# A lower bound from separate bonds, with squares for the couplings between them: 6 electrons in 5 orbitals of uracil

Uracil (C₄H₄N₂O₂, SMILES O=c1cc[nH]c(=O)[nH]1, with its heavy atoms numbered from the left). Bond lengths in Å: C3–C4 1.34; C3–H9 1.08. We keep 6 electrons in 5 atom-centred combinations of RHF/6-31G orbitals, and freeze the other 52. They are 1 = sp(C3→H9), 2 = s(H9), 3 = p(N5), 4 = p(C3), 5 = p(C4). Only the Coulomb integrals (pp|qq) and the larger exchange integrals (pq|pq) are kept, and the mean field of the others is included in h.

H = Σ h_pq E_pq + ½ Σ (pq|rs) (E_pq E_rs − δ_qr E_ps), where E_pq = a†_p↑ a_q↑ + a†_p↓ a_q↓. It is defined by these rounded integrals, in millihartree, with h_pq = h_qp and (pq|rs) = (qp|rs) = (rs|pq). Any others are zero.
h11 = −2395, h22 = −1805, h33 = −1980, h44 = −2190, h55 = −1945, h12 = −424, h34 = 28, h35 = −140, h45 = −160
(11|11) = 817, (11|22) = 503, (11|33) = 198, (11|44) = 596, (11|55) = 317, (22|22) = 822, (22|33) = 150, (22|44) = 370, (22|55) = 229, (33|33) = 643, (33|44) = 209, (33|55) = 320, (44|44) = 577, (44|55) = 324, (55|55) = 617
(14|14) = 65

Proved bounds are rounded outwards, the gaps between them come from the printed numbers, and a number after “at most” is rounded up. Means, estimates and other approximate numbers below are rounded one at a time, so a list of them can miss its exact total in the last digit, and one that shows as zero may just be small. The bounds and gains that are used to compare choices come from unrounded coefficients, so a proof with rounded ones can differ from them. Choices that are combined are tuned again together, so their gains do not simply add.

The aim is to bound the lowest energy E of 6 electrons from below, while solving nothing larger than two orbitals. Write E12 for E_pq with p = 1 and q = 2, n1 = E11, T12 = E12 + E21, d1 = n1 (n1 − 1)/2 for double occupation, and |X|² = X†X.

An exchange integral K = (pq|pq) contributes −½ K n_p n_q − 2K S_p·S_q + K P_pq to H, where S_p is the spin in orbital p and P_pq = (E_pq² + E_qp²)/2 moves a pair. Between fragments, count its first term as part of the Coulomb repulsion.

## Choosing the fragments

Keep together pairs of orbitals that form bonds in the Hartree–Fock state, and give each fragment the number of electrons that it has there, rounded:
A: orbitals 1 and 2, joined by h12 = −424, with two electrons
B: orbital 3, with two electrons
C: orbitals 4 and 5, joined by h45 = −160, with two electrons
Solving each bond in the mean field of the rest gives occupations near m = (1.2, 0.8, 2, 1.1, 0.9). The potential that these put on each orbital from the other fragments is (1301.15, 913.1, 875.5, 1390.2, 1203.6). Measure each fragment's excess of electrons Q, and each bond's dipole D, from them:
QA = n1 + n2 − 2, QB = n3 − 2, QC = n4 + n5 − 2
DA = (n1 − n2)/2 − 0.2, DC = (n4 − n5)/2 − 0.1

Then, with the mean field's double counting as the constant,
H = −3327.66 + HA + HB + HC + W + 28 T34 − 140 T35 − 130 S1·S4 + 65 P14
HA = −1093.85 n1 − 891.9 n2 + 817 d1 + 822 d2 + 503 n1 n2 − 424 T12
HB = −1104.5 n3 + 643 d3
HC = −799.8 n4 − 741.4 n5 + 577 d4 + 617 d5 + 324 n4 n5 − 160 T45
W = 174 QA QB + 369.875 QA QC + 193.75 QA DC + 264.5 QB QC + 48 QB DA − 111 QB DC + 140.75 QC DA + 105.5 DA DC

## A trial state

Each bond's lowest singlet comes from a 3 × 3 matrix. With the electrons created in the order of their orbitals, up before down, the fragments' states are close to
φA = 50|20⟩ + 49|↑↓⟩ − 49|↓↑⟩ + 34|02⟩, with ⟨HA⟩ ≈ −2203.8 and ⟨DA²⟩ ≈ 0.41
φB = |2⟩, with ⟨HB⟩ ≈ −1566.0
φC = 39|20⟩ + 50|↑↓⟩ − 50|↓↑⟩ + 28|02⟩, with ⟨HC⟩ ≈ −1432.5 and ⟨DC²⟩ ≈ 0.31
From the unrounded means, their product Φ has an energy of about −8529.9. Mixing in a little of what the couplings do to it, in amounts that are tuned numerically with the whole of H, gives
ψ = (1 − 0.06 DA DC − 0.1 E43 + 0.26 E53) Φ
and summing exactly over its determinants shows that E ≤ −8595.5.

## A first bound

Each T lies between −2 and 2, so the hops between fragments contribute at least −336. Each P_pq − 2 S_p·S_q is at least −1, as its two parts act on different occupations, so the exchange contributes at least −65. W has only cross terms, and since 2xy ≥ −x² − y², it becomes a sum of squares once enough of each Q² and D² is added. What is added is subtracted from that fragment's Hamiltonian. The amounts are tuned numerically. A Q² costs nothing so long as the fragment still prefers its own number of electrons, but a D² costs its mean value, so the tuning keeps those small.

Completing squares exactly, with the last Q eliminated, confirms that
W + 514 QA² + 348 QB² + 255 QC² + 76 DA² + 102 DC² ≥ 0.
Subtract from each fragment's Hamiltonian all the terms that were added for it to complete squares, and also μQ, with μ = −80, which changes nothing as the Q add up to zero. Its lowest levels with each number of electrons, rounded down, are then these.

| fragment | 0 | 1 | 2 | 3 | 4 |
| --- | --- | --- | --- | --- | --- |
| A | −2219.1 | −2041.6 | −2235.4 | −2042.3 | −2219.6 |
| B | −1552.0 | −1532.5 | −1566.0 | none | none |
| C | −1181.1 | −1293.3 | −1467.0 | −1433.1 | −1453.5 |

Adding the lowest of each gives E ≥ −3327.66 − 336 − 65 − 2235.4 − 1566 − 1467 = −8997.06.

The lower bound is at most 401.6 below the upper bound. Evaluating each nonnegative part in ψ shows where that slack lies.

| part | slack |
| --- | --- |
| the bound on the hops | 226.2 |
| the bound on the exchange | 65.0 |
| the quadratic form | 97.6 |
| fragment A, above its lowest level | 1.0 |
| fragment B, above its lowest level | 3.9 |
| fragment C, above its lowest level | 7.8 |
| rounding of the total and of the rows above | 0.1 |

## What to improve

The couplings lower the energy from Φ to ψ by only about 65.6, as they act at second order, while this bound pays for them at first order. The cure is to use squares whose large part gives zero on Φ.

For the hops, it may help to use each bond's bonding and antibonding orbitals, which are nearly full and nearly empty unless the bond is stretched. Name them after the bond, with a star for antibonding. Before normalizing, simple ones are
A = (4, 3) and A* = (3, −4) on orbitals 1 and 2, with ⟨nA*⟩ ≈ 0.02 in φA
C = (1, 1) and C* = (1, −1) on orbitals 4 and 5, with ⟨nC*⟩ ≈ 0.08 in φC
Between the normalized orbitals, the hops are
−(112/√2) T(3, C) + (168/√2) T(3, C*)

With the best coefficients, better squares would gain this much (computed, not proved).

| better squares for | gain |
| --- | --- |
| the hops as they stand | 254.1 |
| the hops in terms of bonding and antibonding orbitals | 249.1 |
| the exchange | 50.8 |
| the dipoles | 61.5 |

Combined with the exchange and the dipoles, the two ways of treating the hops would gain about 370.3 and 362.6 in all, when tuned together. Treat the hops as they stand, the exchange and the dipoles.

Besides rounding, two things can make a proof fall short: its tuning leaves safety margins, and it doesn't split a coupling between two fragments if either unrounded part would be under a fifth of it.

## Squares for the charge transfer

Let [Q > 0] and [Q < 0] project on too many and too few electrons in the fragment of orbital p. Removing an electron from p either starts from Q > 0 or ends at Q < 0, so, summing over spin,
|α a_p [Q > 0] + τ a_q|²/α + |α′ a_p† [Q < 0] − τ a_q†|²/α′ = τ T_pq + α n_p [Q > 0] + (τ²/α) n_q + α′ (2 − n_p) [Q < 0] + (τ²/α′)(2 − n_q).
The terms with α and α′ act only on ionized fragments, whose levels have room to come down. A hop's coefficient can be split into a part τ for each of its ends, to use the room in both fragments. With tuned values, and rounding up,
28 T34 + 48.6(2 − n3) [QB < 0] + 16.2(2 − n4) ≥ 0
−140 T35 + 335(2 − n3) [QB < 0] + 58.6(2 − n5) ≥ 0

## Squares for the exchange

The spin S_p of one orbital in a bond turns the bond's singlet into its triplet. So does the anti-Hermitian spin current S_pq − S_qp, where S_pq = ½ a_p† σ a_q with σ the Pauli matrices. A combination Y of the two annihilates the singlet if, apart from its sign, the current's coefficient is the covalent amplitude divided by the sum of the ionic ones. Rounding that gives
Y1 = S1 − 0.58(S12 − S21)

For a spin S_r in another fragment, summing over components, |α Y_p + ½ τ S_r|²/α = τ S_p·S_r + α |Y_p|² + (τ²/4α) S_r², and α can grow until an excited level of p's fragment comes down to its ground state. With tuned values, and rounding up,
−130 S1·S4 + 527|Y1|² + 8.1 S4² ≥ 0

Removing a pair from orbital p, with b_p = a_p↓ a_p↑, either starts from Q > 0 in its fragment or ends at Q < −1. With brackets for the projectors on these, and e_p = 1 − n_p + d_p for an empty orbital, the squares |α b_p [Q > 0] + τ b_q|²/α + |α′ b_p† [Q < −1] + τ b_q†|²/α′ give, after rounding up,
65 P14 + 431 d1 [QA > 0] + 9.9 d4 + 1189 e1 [QA < −1] + 3.6 e4 ≥ 0

## Squares for the dispersion

Give half of each product of two dipoles to each of its bonds. The terms of W with a dipole are then Σ D V, where the fields are
VA = 48 QB + 140.75 QC + 52.75 DC
VC = 193.75 QA − 111 QB + 52.75 DA
D doesn't vanish on a bond's state φ, but the anti-Hermitian current E_pq − E_qp excites φ in nearly the same way. So R = D + y (E_pq − E_qp) nearly annihilates it, when y minimizes the length of Rφ:
RA = DA − 0.42(E12 − E21), with ⟨|RA|²⟩ ≈ 0.002 in φA
RC = DC − 0.33(E45 − E54), with ⟨|RC|²⟩ ≈ 0.002 in φC
The current drops out of the cross term of the square w |R + V/2w|² = w |R|² + D V + V²/4w, because it commutes with V. That replaces D V by −V²/4w, a polarization energy, and subtracts w |R|² from the bond's Hamiltonian. So w can grow until that brings one of the bond's other levels down to φ. Tuning all the coefficients together gives w = 311 for A and w = 214 for C. What is left of W is its terms with two Q, which we call W′.

## The improved bound

Completing squares exactly, with the last Q eliminated, confirms that
W′ − VA²/1244 − VC²/856 + 256 QA² + 90 QB² + 210 QC² + 10 DA² + 6 DC² ≥ 0.
Subtract from each fragment's Hamiltonian all the terms that were added for it to complete squares, and also μQ, with μ = 16, which changes nothing as the Q add up to zero. Its lowest levels with each number of electrons, rounded down, are then these.

| fragment | 0 | 1 | 2 | 3 | 4 |
| --- | --- | --- | --- | --- | --- |
| A | −2193.9 | −1954.5 | −2209.6 | −2205.1 | −1820.4 |
| B | −1095.2 | −1562.1 | −1566.0 | none | none |
| C | −963.4 | −1256.4 | −1525.3 | −1521.3 | −1476.5 |

Adding the lowest of each gives E ≥ −3327.66 − 2209.6 − 1566 − 1525.3 = −8628.56.

The lower bound is at most 33.1 below the upper bound. Evaluating each nonnegative part in ψ shows where that slack lies.

| part | slack |
| --- | --- |
| the squares for T34 | 3.2 |
| the squares for T35 | 5.6 |
| the squares for S1·S4 | 4.1 |
| the squares for P14 | 2.7 |
| the square with RA | 1.2 |
| the square with RC | 2.2 |
| the quadratic form | 5.7 |
| fragment A, above its lowest level | 1.2 |
| fragment B, above its lowest level | 0.5 |
| fragment C, above its lowest level | 6.6 |
| rounding of the total and of the rows above | 0.1 |

## Result

So, rounding outwards, −8628.6 ≤ E ≤ −8595.5 is proved for this Hamiltonian. The window is 33.1 millihartree wide. Diagonalizing in floating point gives E ≈ −8601.4, which isn't part of the proof.

# The same method for 6 electrons in 5 orbitals of uracil with its C3–H9 bond stretched to 1.25 Å

Uracil (C₄H₄N₂O₂, SMILES O=c1cc[nH]c(=O)[nH]1, with its heavy atoms numbered from the left), with its C3–H9 bond stretched from 1.08 to 1.25 Å. Bond lengths in Å: C3–C4 1.34. We keep 6 electrons in 5 atom-centred combinations of RHF/6-31G orbitals, and freeze the other 52. They are 1 = sp(C3→H9), 2 = s(H9), 3 = p(N5), 4 = p(C3), 5 = p(C4). Only the Coulomb integrals (pp|qq) and the larger exchange integrals (pq|pq) are kept, and the mean field of the others is included in h.

H = Σ h_pq E_pq + ½ Σ (pq|rs) (E_pq E_rs − δ_qr E_ps), where E_pq = a†_p↑ a_q↑ + a†_p↓ a_q↓. It is defined by these rounded integrals, in millihartree, with h_pq = h_qp and (pq|rs) = (qp|rs) = (rs|pq). Any others are zero.
h11 = −2339, h22 = −1763, h33 = −1973, h44 = −2147, h55 = −1930, h12 = −325, h34 = 28, h35 = −140, h45 = −160
(11|11) = 783, (11|22) = 458, (11|33) = 196, (11|44) = 582, (11|55) = 314, (22|22) = 778, (22|33) = 145, (22|44) = 341, (22|55) = 218, (33|33) = 643, (33|44) = 209, (33|55) = 320, (44|44) = 577, (44|55) = 324, (55|55) = 617
(14|14) = 62

The aim is to bound the lowest energy E of 6 electrons from below, while solving nothing larger than two orbitals.

## Choosing the fragments

Keep together pairs of orbitals that form bonds in the Hartree–Fock state, and give each fragment the number of electrons that it has there, rounded:
A: orbitals 1 and 2, joined by h12 = −325, with two electrons
B: orbital 3, with two electrons
C: orbitals 4 and 5, joined by h45 = −160, with two electrons
Solving each bond in the mean field of the rest gives occupations near m = (1.1, 0.9, 2, 1.1, 0.9). The potential that these put on each orbital from the other fragments is (1280.7, 861.3, 864, 1331, 1181.6). Measure each fragment's excess of electrons Q, and each bond's dipole D, from them:
QA = n1 + n2 − 2, QB = n3 − 2, QC = n4 + n5 − 2
DA = (n1 − n2)/2 − 0.1, DC = (n4 − n5)/2 − 0.1

Then, with the mean field's double counting as the constant,
H = −3219.74 + HA + HB + HC + W + 28 T34 − 140 T35 − 124 S1·S4 + 62 P14
HA = −1058.3 n1 − 901.7 n2 + 783 d1 + 778 d2 + 458 n1 n2 − 325 T12
HB = −1109 n3 + 643 d3
HC = −816 n4 − 748.4 n5 + 577 d4 + 617 d5 + 324 n4 n5 − 160 T45
W = 170.5 QA QB + 356 QA QC + 180 QA DC + 264.5 QB QC + 51 QB DA − 111 QB DC + 153 QC DA + 114 DA DC

## A trial state

Each bond's lowest singlet comes from a 3 × 3 matrix. With the electrons created in the order of their orbitals, up before down, the fragments' states are close to
φA = 47|20⟩ + 50|↑↓⟩ − 50|↓↑⟩ + 33|02⟩, with ⟨HA⟩ ≈ −2021.3 and ⟨DA²⟩ ≈ 0.38
φB = |2⟩, with ⟨HB⟩ ≈ −1575.0
φC = 39|20⟩ + 50|↑↓⟩ − 50|↓↑⟩ + 28|02⟩, with ⟨HC⟩ ≈ −1456.6 and ⟨DC²⟩ ≈ 0.31
From the unrounded means, their product Φ has an energy of about −8272.6. Mixing in a little of what the couplings do to it, in amounts that are tuned numerically with the whole of H, gives
ψ = (1 − 0.07 DA DC − 0.1 E43 + 0.26 E53) Φ
and summing exactly over its determinants shows that E ≤ −8338.2.

## A first bound

Each T lies between −2 and 2, so the hops between fragments contribute at least −336. Each P_pq − 2 S_p·S_q is at least −1, as its two parts act on different occupations, so the exchange contributes at least −62.

Completing squares exactly, with the last Q eliminated, confirms that
W + 444 QA² + 324 QB² + 276 QC² + 87 DA² + 107 DC² ≥ 0.
Subtract from each fragment's Hamiltonian all the terms that were added for it to complete squares, and also μQ, with μ = −132, which changes nothing as the Q add up to zero. Its lowest levels with each number of electrons, rounded down, are then these.

| fragment | 0 | 1 | 2 | 3 | 4 |
| --- | --- | --- | --- | --- | --- |
| A | −2040.9 | −1911.0 | −2055.6 | −1910.0 | −2039.9 |
| B | −1560.0 | −1565.0 | −1575.0 | none | none |
| C | −1369.1 | −1379.7 | −1493.1 | −1439.2 | −1479.9 |

Adding the lowest of each gives E ≥ −3219.74 − 336 − 62 − 2055.6 − 1575 − 1493.1 = −8741.44.

The lower bound is at most 403.3 below the upper bound.

| part | slack |
| --- | --- |
| the bound on the hops | 226.3 |
| the bound on the exchange | 62.0 |
| the quadratic form | 101.4 |
| fragment A, above its lowest level | 1.6 |
| fragment B, above its lowest level | 1.2 |
| fragment C, above its lowest level | 10.8 |

## What to improve

The couplings lower the energy from Φ to ψ by only about 65.6, as they act at second order, while this bound pays for them at first order.

For the hops, it may help to use each bond's bonding and antibonding orbitals, which are nearly full and nearly empty unless the bond is stretched. Before normalizing, simple ones are
A = (1, 1) and A* = (1, −1) on orbitals 1 and 2, with ⟨nA*⟩ ≈ 0.04 in φA
C = (1, 1) and C* = (1, −1) on orbitals 4 and 5, with ⟨nC*⟩ ≈ 0.08 in φC
Between the normalized orbitals, the hops are
−(112/√2) T(3, C) + (168/√2) T(3, C*)

With the best coefficients, better squares would gain this much (computed, not proved).

| better squares for | gain |
| --- | --- |
| the hops as they stand | 246.1 |
| the hops in terms of bonding and antibonding orbitals | 243.4 |
| the exchange | 44.6 |
| the dipoles | 64.7 |

Combined with the exchange and the dipoles, the two ways of treating the hops would gain about 362.9 and 356.5 in all, when tuned together. Treat the hops as they stand, the exchange and the dipoles.

## Squares for the charge transfer

With tuned values, and rounding up,
28 T34 + 45.1(2 − n3) [QB < 0] + 17.4(2 − n4) ≥ 0
−140 T35 + 328(2 − n3) [QB < 0] + 59.8(2 − n5) ≥ 0

## Squares for the exchange

The spin S_p of one orbital in a bond turns the bond's singlet into its triplet. So does the anti-Hermitian spin current S_pq − S_qp, where S_pq = ½ a_p† σ a_q with σ the Pauli matrices. A combination Y of the two annihilates the singlet if, apart from its sign, the current's coefficient is the covalent amplitude divided by the sum of the ionic ones. Rounding that gives
Y1 = S1 − 0.63(S12 − S21)

With tuned values, and rounding up,
−124 S1·S4 + 368|Y1|² + 10.5 S4² ≥ 0

Removing a pair from orbital p, with b_p = a_p↓ a_p↑, either starts from Q > 0 in its fragment or ends at Q < −1. With brackets for the projectors on these, and e_p = 1 − n_p + d_p for an empty orbital, the squares |α b_p [Q > 0] + τ b_q|²/α + |α′ b_p† [Q < −1] + τ b_q†|²/α′ give
62 P14 + 249 d1 [QA > 0] + 15.5 d4 + 1066 e1 [QA < −1] + 3.7 e4 ≥ 0

## Squares for the dispersion

The terms of W with a dipole are then Σ D V, where the fields are
VA = 51 QB + 153 QC + 57 DC
VC = 180 QA − 111 QB + 57 DA
D doesn't vanish on a bond's state φ, but the anti-Hermitian current E_pq − E_qp excites φ in nearly the same way. So R = D + y (E_pq − E_qp) nearly annihilates it, when y minimizes the length of Rφ:
RA = DA − 0.39(E12 − E21), with ⟨|RA|²⟩ ≈ 0.002 in φA
RC = DC − 0.33(E45 − E54), with ⟨|RC|²⟩ ≈ 0.002 in φC
Tuning all the coefficients together gives w = 274 for A and w = 215 for C.

## The improved bound

Completing squares exactly, with the last Q eliminated, confirms that
W′ − VA²/1096 − VC²/860 + 236 QA² + 89 QB² + 215 QC² + 12 DA² + 8 DC² ≥ 0.
Subtract from each fragment's Hamiltonian all the terms that were added for it to complete squares, and also μQ, with μ = 0, which changes nothing as the Q add up to zero. Its lowest levels with each number of electrons, rounded down, are then these.

| fragment | 0 | 1 | 2 | 3 | 4 |
| --- | --- | --- | --- | --- | --- |
| A | −2012.9 | −1772.5 | −2028.0 | −2023.3 | −1722.9 |
| B | −1102.2 | −1571.1 | −1575.0 | none | none |
| C | −1020.4 | −1295.8 | −1557.6 | −1553.8 | −1516.6 |

Adding the lowest of each gives E ≥ −3219.74 − 2028 − 1575 − 1557.6 = −8380.34.

The lower bound is at most 42.2 below the upper bound.

| part | slack |
| --- | --- |
| the squares for T34 | 3.9 |
| the squares for T35 | 6.0 |
| the squares for S1·S4 | 5.3 |
| the squares for P14 | 4.1 |
| the square with RA | 2.2 |
| the square with RC | 2.3 |
| the quadratic form | 6.6 |
| fragment A, above its lowest level | 1.7 |
| fragment B, above its lowest level | 0.5 |
| fragment C, above its lowest level | 9.6 |

## Result

So, rounding outwards, −8380.4 ≤ E ≤ −8338.2 is proved for this Hamiltonian. The window is 42.2 millihartree wide. Diagonalizing in floating point gives E ≈ −8344.6, which isn't part of the proof.

# The same method for 6 electrons in 5 orbitals of uracil with its C3–H9 bond stretched to 2.00 Å

Uracil (C₄H₄N₂O₂, SMILES O=c1cc[nH]c(=O)[nH]1, with its heavy atoms numbered from the left), with its C3–H9 bond stretched from 1.08 to 2.00 Å. Bond lengths in Å: C3–C4 1.34. We keep 6 electrons in 5 atom-centred combinations of RHF/6-31G orbitals, and freeze the other 52. They are 1 = sp(C3→H9), 2 = s(H9), 3 = p(N5), 4 = p(C3), 5 = p(C4). Only the Coulomb integrals (pp|qq) and the larger exchange integrals (pq|pq) are kept, and the mean field of the others is included in h.

H = Σ h_pq E_pq + ½ Σ (pq|rs) (E_pq E_rs − δ_qr E_ps), where E_pq = a†_p↑ a_q↑ + a†_p↓ a_q↓. It is defined by these rounded integrals, in millihartree, with h_pq = h_qp and (pq|rs) = (qp|rs) = (rs|pq). Any others are zero.
h11 = −2124, h22 = −1512, h33 = −1955, h44 = −2019, h55 = −1885, h12 = −122, h34 = 28, h35 = −139, h45 = −160
(11|11) = 676, (11|22) = 323, (11|33) = 192, (11|44) = 541, (11|55) = 303, (22|22) = 653, (22|33) = 126, (22|44) = 251, (22|55) = 180, (33|33) = 644, (33|44) = 209, (33|55) = 320, (44|44) = 583, (44|55) = 324, (55|55) = 618
(14|14) = 50

The aim is to bound the lowest energy E of 6 electrons from below, while solving nothing larger than two orbitals.

## Choosing the fragments

Keep together pairs of orbitals that form bonds in the Hartree–Fock state, and give each fragment the number of electrons that it has there, rounded:
A: orbitals 1 and 2, joined by h12 = −122, with two electrons
B: orbital 3, with two electrons
C: orbitals 4 and 5, joined by h45 = −160, with two electrons
Solving each bond in the mean field of the rest gives occupations near m = (1.1, 0.9, 2, 1.1, 0.9). The potential that these put on each orbital from the other fragments is (1224.3, 690.1, 842.5, 1211.5, 1135.3). Measure each fragment's excess of electrons Q, and each bond's dipole D, from them:
QA = n1 + n2 − 2, QB = n3 − 2, QC = n4 + n5 − 2
DA = (n1 − n2)/2 − 0.1, DC = (n4 − n5)/2 − 0.1

Then, with the mean field's double counting as the constant,
H = −3003.62 + HA + HB + HC + W + 28 T34 − 139 T35 − 100 S1·S4 + 50 P14
HA = −899.7 n1 − 821.9 n2 + 676 d1 + 653 d2 + 323 n1 n2 − 122 T12
HB = −1112.5 n3 + 644 d3
HC = −807.5 n4 − 749.7 n5 + 583 d4 + 618 d5 + 324 n4 n5 − 160 T45
W = 159 QA QB + 312.5 QA QC + 142 QA DC + 264.5 QB QC + 66 QB DA − 111 QB DC + 194 QC DA + 142 DA DC

## A trial state

Each bond's lowest singlet comes from a 3 × 3 matrix. With the electrons created in the order of their orbitals, up before down, the fragments' states are close to
φA = 30|20⟩ + 50|↑↓⟩ − 50|↓↑⟩ + 23|02⟩, with ⟨HA⟩ ≈ −1527.7 and ⟨DA²⟩ ≈ 0.22
φB = |2⟩, with ⟨HB⟩ ≈ −1581.0
φC = 39|20⟩ + 50|↑↓⟩ − 50|↓↑⟩ + 28|02⟩, with ⟨HC⟩ ≈ −1447.0 and ⟨DC²⟩ ≈ 0.31
From the unrounded means, their product Φ has an energy of about −7559.3. Mixing in a little of what the couplings do to it, in amounts that are tuned numerically with the whole of H, gives
ψ = (1 − 0.11 DA DC − 0.1 E43 + 0.26 E53) Φ
and summing exactly over its determinants shows that E ≤ −7624.7.

## A first bound

Each T lies between −2 and 2, so the hops between fragments contribute at least −334. Each P_pq − 2 S_p·S_q is at least −1, as its two parts act on different occupations, so the exchange contributes at least −50.

Completing squares exactly, with the last Q eliminated, confirms that
W + 285 QA² + 259 QB² + 266 QC² + 145 DA² + 122 DC² ≥ 0.
Subtract from each fragment's Hamiltonian all the terms that were added for it to complete squares, and also μQ, with μ = −204, which changes nothing as the Q add up to zero. Its lowest levels with each number of electrons, rounded down, are then these.

| fragment | 0 | 1 | 2 | 3 | 4 |
| --- | --- | --- | --- | --- | --- |
| A | −1549.5 | −1512.0 | −1566.1 | −1513.3 | −1555.7 |
| B | −1444.0 | −1575.5 | −1581.0 | none | none |
| C | −1473.3 | −1441.2 | −1488.9 | −1344.7 | −1274.7 |

Adding the lowest of each gives E ≥ −3003.62 − 334 − 50 − 1566.1 − 1581 − 1488.9 = −8023.62.

The lower bound is at most 399.0 below the upper bound.

| part | slack |
| --- | --- |
| the bound on the hops | 224.8 |
| the bound on the exchange | 50.0 |
| the quadratic form | 95.0 |
| fragment A, above its lowest level | 6.7 |
| fragment B, above its lowest level | 0.6 |
| fragment C, above its lowest level | 21.7 |
| rounding of the total and of the rows above | 0.2 |

## What to improve

The couplings lower the energy from Φ to ψ by only about 65.4, as they act at second order, while this bound pays for them at first order.

For the hops, it may help to use each bond's bonding and antibonding orbitals, which are nearly full and nearly empty unless the bond is stretched. Before normalizing, simple ones are
A = (1, 1) and A* = (1, −1) on orbitals 1 and 2, with ⟨nA*⟩ ≈ 0.18 in φA
C = (1, 1) and C* = (1, −1) on orbitals 4 and 5, with ⟨nC*⟩ ≈ 0.08 in φC
Between the normalized orbitals, the hops are
−(111/√2) T(3, C) + (167/√2) T(3, C*)

With the best coefficients, better squares would gain this much (computed, not proved).

| better squares for | gain |
| --- | --- |
| the hops as they stand | 221.3 |
| the hops in terms of bonding and antibonding orbitals | 223.7 |
| the exchange | 28.0 |
| the dipoles | 74.0 |

Combined with the exchange and the dipoles, the two ways of treating the hops would gain about 335.2 and 326.0 in all, when tuned together. Treat the hops as they stand, the exchange and the dipoles.

## Squares for the charge transfer

With tuned values, and rounding up,
28 T34 + 34.4(2 − n3) [QB < 0] + 22.8(2 − n4) ≥ 0
−139 T35 + 276(2 − n3) [QB < 0] + 70.1(2 − n5) ≥ 0

## Squares for the exchange

The spin S_p of one orbital in a bond turns the bond's singlet into its triplet. So does the anti-Hermitian spin current S_pq − S_qp, where S_pq = ½ a_p† σ a_q with σ the Pauli matrices. A combination Y of the two annihilates the singlet if, apart from its sign, the current's coefficient is the covalent amplitude divided by the sum of the ionic ones. Rounding that gives
Y1 = S1 − 0.94(S12 − S21)
Y4 = S4 − 0.75(S45 − S54)

With tuned values, and rounding up,
−28 S1·S4 + 23|Y1|² + 8.6 S4² ≥ 0
−72 S1·S4 + 94|Y4|² + 13.8 S1² ≥ 0

Removing a pair from orbital p, with b_p = a_p↓ a_p↑, either starts from Q > 0 in its fragment or ends at Q < −1. With brackets for the projectors on these, and e_p = 1 − n_p + d_p for an empty orbital, the squares |α b_p [Q > 0] + τ b_q|²/α + |α′ b_p† [Q < −1] + τ b_q†|²/α′ give
50 P14 + 84.1 d4 [QC > 0] + 29.8 d1 + 292 e4 [QC < −1] + 8.6 e1 ≥ 0

## Squares for the dispersion

The terms of W with a dipole are then Σ D V, where the fields are
VA = 66 QB + 194 QC + 71 DC
VC = 142 QA − 111 QB + 71 DA
D doesn't vanish on a bond's state φ, but the anti-Hermitian current E_pq − E_qp excites φ in nearly the same way. So R = D + y (E_pq − E_qp) nearly annihilates it, when y minimizes the length of Rφ:
RA = DA − 0.26(E12 − E21), with ⟨|RA|²⟩ ≈ 0.003 in φA
RC = DC − 0.33(E45 − E54), with ⟨|RC|²⟩ ≈ 0.002 in φC
Tuning all the coefficients together gives w = 285 for A and w = 246 for C.

## The improved bound

Completing squares exactly, with the last Q eliminated, confirms that
W′ − VA²/1140 − VC²/984 + 172 QA² + 79 QB² + 229 QC² + 23 DA² + 10 DC² ≥ 0.
Subtract from each fragment's Hamiltonian all the terms that were added for it to complete squares, and also μQ, with μ = −75, which changes nothing as the Q add up to zero. Its lowest levels with each number of electrons, rounded down, are then these.

| fragment | 0 | 1 | 2 | 3 | 4 |
| --- | --- | --- | --- | --- | --- |
| A | −849.7 | −1276.8 | −1547.9 | −1544.0 | −1393.1 |
| B | −1086.8 | −1576.9 | −1581.0 | none | none |
| C | −1546.4 | −1463.9 | −1559.7 | −1555.9 | −1470.1 |

Adding the lowest of each gives E ≥ −3003.62 − 1547.9 − 1581 − 1559.7 = −7692.22.

The lower bound is at most 67.6 below the upper bound.

| part | slack |
| --- | --- |
| the squares for T34 | 7.2 |
| the squares for T35 | 11.3 |
| the squares for S1·S4 | 15.1 |
| the squares for P14 | 9.6 |
| the square with RA | 2.5 |
| the square with RC | 2.0 |
| the quadratic form | 7.9 |
| fragment A, above its lowest level | 1.3 |
| fragment B, above its lowest level | 0.5 |
| fragment C, above its lowest level | 10.2 |

## Result

So, rounding outwards, −7692.3 ≤ E ≤ −7624.7 is proved for this Hamiltonian. The window is 67.6 millihartree wide. Diagonalizing in floating point gives E ≈ −7631.8, which isn't part of the proof.